The band edge of a layered potential

(a) A particle on the line has H = −d²/dx² + V (ħ²/2m = 1). V is periodic, and each period has layers of widths w = (1/2, 1/4, 1/4) and heights h = (0, 6, 3). Enclose the bottom E₀ of the spectrum.
(b) As in (a), with h = (0, 10, 3).

Bounds are rounded outwards (lower ones down, upper ones up), the free gap is rounded down, and the rank-one test's sum is rounded up. Percentages come from the rounded numbers as printed.

(a) The bottom belongs to a periodic function, and H ≥ V + W′ − W² for any W. The mean of V is μ = (3/2 + 3/4) = 9/4, an upper bound. With W′ = μ − V, W passes the interfaces at 0, 9/8, 3/16, 0 plus a constant, so centring it gives E₀ ≥ 9/4 − (9/16)² = 495/256 > 1.93359.

On one period −d²/dx² ≥ Δ(1 − |1⟩⟨1|), with Δ ≤ 4π²/(Σw)², the free gap, and |1⟩ the normalized constant. By Cauchy–Schwarz, H ≥ E if E < Δ and Σw/(h + Δ − E) ≤ Σw/Δ. Here 4π² > 39 = Δ, and E = 209/100 passes the rank-one test: 50/3691 + 25/4291 + 25/3991 ≤ 0.0256368 ≤ 1/39. So E₀ ≥ 209/100 = 2.09.

For an upper bound let g be periodic with mean zero and g″ = V − μ, so that ∫Vg = −∫g′². At depth t in each layer, the first-order correction is
  g = 3/128 + 15t/32 − 9t²/8: ∫g′² = 117/2048, ∫g² = 231/163840
  g = −3/128 − 21t/32 + 15t²/8: ∫g′² = 111/4096, ∫g² = 153/131072
  g = −9/128 + 9t/32 + 3t²/8: ∫g′² = 147/4096, ∫g² = 243/655360
In all ∫g′² = 123/1024, ∫g² = 483/163840 and ∫(V − μ)g² = 243/163840. So 1 + g gives E₀ ≤ 9/4 + (−123/1024 + 243/163840)/(1 + 483/163840) < 2.13172.

So 2.09000 ≤ E₀ ≤ 2.13172, a gap of 35% of the depth below V's mean (0.118). Numerically (uncertified) E₀ ≈ 2.131635. On the same scale the lower bounds 1.93359 and 2.09000 miss it by 168% and 35%, and the upper bounds 2.25000 and 2.13172 by 100% and 0.072%.

(b) The mean of V is μ = (5/2 + 3/4) = 13/4, an upper bound. With W′ = μ − V, W passes the interfaces at 0, 13/8, −1/16, 0 plus a constant, so centring it gives E₀ ≥ 13/4 − (27/32)² = 2599/1024 > 2.5380.

Here 4π² > 39 = Δ, and E = 57/20 passes the rank-one test: 10/723 + 5/923 + 5/783 ≤ 0.0256341 ≤ 1/39. So E₀ ≥ 57/20 = 2.85.

At depth t in each layer, the first-order correction is
  g = 7/128 + 19t/32 − 13t²/8: ∫g′² = 823/6144, ∫g² = 1597/491520
  g = −7/128 − 33t/32 + 27t²/8: ∫g′² = 279/4096, ∫g² = 2173/655360
  g = −13/128 + 21t/32 − t²/8: ∫g′² = 1201/12288, ∫g² = 1241/1966080
In all ∫g′² = 307/1024, ∫g² = 1179/163840 and ∫(V − μ)g² = 1911/163840. So 1 + g gives E₀ ≤ 13/4 + (−307/1024 + 1911/163840)/(1 + 1179/163840) < 2.9640.

So 2.8500 ≤ E₀ ≤ 2.9640, a gap of 40% of the depth below V's mean (0.287). Numerically (uncertified) E₀ ≈ 2.96301. On the same scale the lower bounds 2.5380 and 2.8500 miss it by 148% and 39%, and the upper bounds 3.2500 and 2.9640 by 100% and 0.34%.